Grand potential of free fermions on a three-dimensional net with coordination 4 and 8 at T = 1

The infinite net has sites A and B in each cell (r₁,r₂,r₃). The bonds are A–A(1,0,0), A–A(1,0,1), A–B, A–B(0,−1,0), A–B(0,0,−1), A–B(0,−1,−1) and their translates, where a bare letter means cell 0. Spinless fermions hop with the one-particle matrix h, whose elements are −1 on every bond, with site energies 2 measured from the chemical potential. With Boltzmann's constant 1, bound W = 1 − T ln 2 − Ω, where Ω is the grand potential per site.

Bounds are rounded outwards (lower ones down, upper ones up), and the gaps between them come from the printed numbers. The factor by which the site weights grow is rounded up to a multiple of 1/2.

Over h's eigenvalues ε, Ω = ⟨ε⟩/2 − T⟨ln 2cosh(ε/2T)⟩. So W is the mean of g(x) = ln cosh((1/2)√x) over the spectrum of x = h². As a sum of T ln(1 + x/ν²) over Matsubara frequencies ν, g has derivatives of alternating sign. The absolute entries of h map the site weights (3, 2) to (26, 16), at most 9 times as much, so x ≤ 81.

Summing the squares in a row of hᵏ gives the diagonal of h²ᵏ.
At A, h²: 2² + 8×1² = 12; h⁴: 12² + 10×4² + 8×2² + 16×1² = 352; h⁶: 56² + 4×33² + 4×27² + 2×24² + 8×12² + 4×7² + 24×6² + 4×5² + 16×3² + 8×2² + 16×1² = 14064.
At B, h²: 2² + 4×1² = 8; h⁴: 8² + 4×4² + 8×2² + 12×1² = 172; h⁶: 32² + 4×27² + 8×12² + 16×6² + 4×5² + 20×3² + 4×2² + 20×1² = 5984.

For k = 0, 1, …, the moments mₖ = ⟨xᵏ⟩ begin 1, 10, 262, 10024, 460198, 23409880, 1270610752, 72098263072. The means of (81 − x)xᵏ begin 71, 548, 11198, 351746, 13866158, 625589528.

A Gauss, Radau or Lobatto rule replaces the spectrum by a few weighted nodes with the same moments up to order K, fixing none, one or both ends of x's range as nodes. The others are the roots of a polynomial that is orthogonal under the weight which vanishes at those ends. The rule integrates a Hermite interpolant of g, whose remainder has one sign, so rules with a node at 0 give lower bounds and the others upper bounds.
K = 1: Lobatto gives (71/81) g(0) + (10/81) g(81), so W ≥ 0.469.
   Gauss gives g(10), so W ≤ 0.930.
K = 2: Radau gives (81/131) g(0) + (50/131) g(131/5), so W ≥ 0.714.
   Radau gives 0.9689 g(548/71) + (162/5203) g(81) ≈ 0.733 + 0.119, so W ≤ 0.852.
K = 3: Lobatto gives 0.54546 g(0) + 0.44279 g(5599/274) + 0.011753 g(81) ≈ 0 + 0.6987 + 0.0447, so W ≥ 0.743.
   Gauss, from the roots of 27x² − 1234x + 5266, gives 0.8553 g(4.764) + 0.1447 g(40.94) ≈ 0.432 + 0.363, so W ≤ 0.795.
K = 4: Radau, from the roots of 2633x² − 164641x + 1674275, gives 0.428670 g(0) + 0.498365 g(12.782) + 0.0729648 g(49.748) ≈ 0 + 0.559 + 0.207, so W ≥ 0.766.
   Radau, from the roots of 82459x² − 3139577x + 11226934, gives 0.8079 g(3.995) + 0.1873 g(34.08) + 0.004818 g(81) ≈ 0.3501 + 0.4174 + 0.0183, so W ≤ 0.786.
K = 5: Lobatto, from the roots of x² − 54.3307x + 468.338, gives 0.3869 g(0) + 0.511745 g(10.7453) + 0.099146 g(43.585) + 0.002220 g(81) ≈ 0 + 0.50298 + 0.25869 + 0.00845, so W ≥ 0.7701.
   Gauss, from the roots of 239237x³ − 19494802x² + 359408901x − 884562574, gives 0.71152 g(2.9016) + 0.24776 g(22.872) + 0.040721 g(55.714) ≈ 0.2318 + 0.4228 + 0.1238, so W ≤ 0.7784.

Gaps are relative to the last row's midpoint, W ≈ 0.775, and some odd K are skipped.
K | W ≥ | W ≤ | gap/W
6 | 0.7734 | 0.7770 | 0.46%
7 | 0.7741 | 0.7757 | 0.21%
8 | 0.77474 | 0.77539 | 0.084%
10 | 0.77496 | 0.77510 | 0.018%
12 | 0.775005 | 0.775031 | 0.0034%
14 | 0.7750135 | 0.7750187 | 0.00067%
These rules and 14 exact moments took 0.1 s. The high-temperature series begins 5/4 − 131/96 + 1253/360 − 3911683/322560 ≈ −8.761, with growing terms. At K = 8, knowing only x ≤ 162 gives W ≤ 0.77553, and having no ceiling W ≤ 0.77566, which multiply the gap by 1.2 and 1.4.

Now reverse the hopping's sign on the A–B(0,0,−1) bonds.
At A, h²: 2² + 8×1² = 12; h⁴: 12² + 8×4² + 6×2² + 16×1² = 312; h⁶: 56² + 4×29² + 2×23² + 2×19² + 6×12² + 16×6² + 14×3² + 16×2² + 26×1² = 9936.
At B, h²: 2² + 4×1² = 8; h⁴: 8² + 4×4² + 2×2² + 12×1² = 148; h⁶: 32² + 2×23² + 2×19² + 2×12² + 12×6² + 4×4² + 6×3² + 38×1² = 3680.
The moments become 1, 10, 230, 6808, 233126, 8726040, …, first differing at m₂. With the same K for both models, it takes K = 6 to prove that this lowers Ω, by W ≥ 0.7804 against the old bound, W ≤ 0.7770.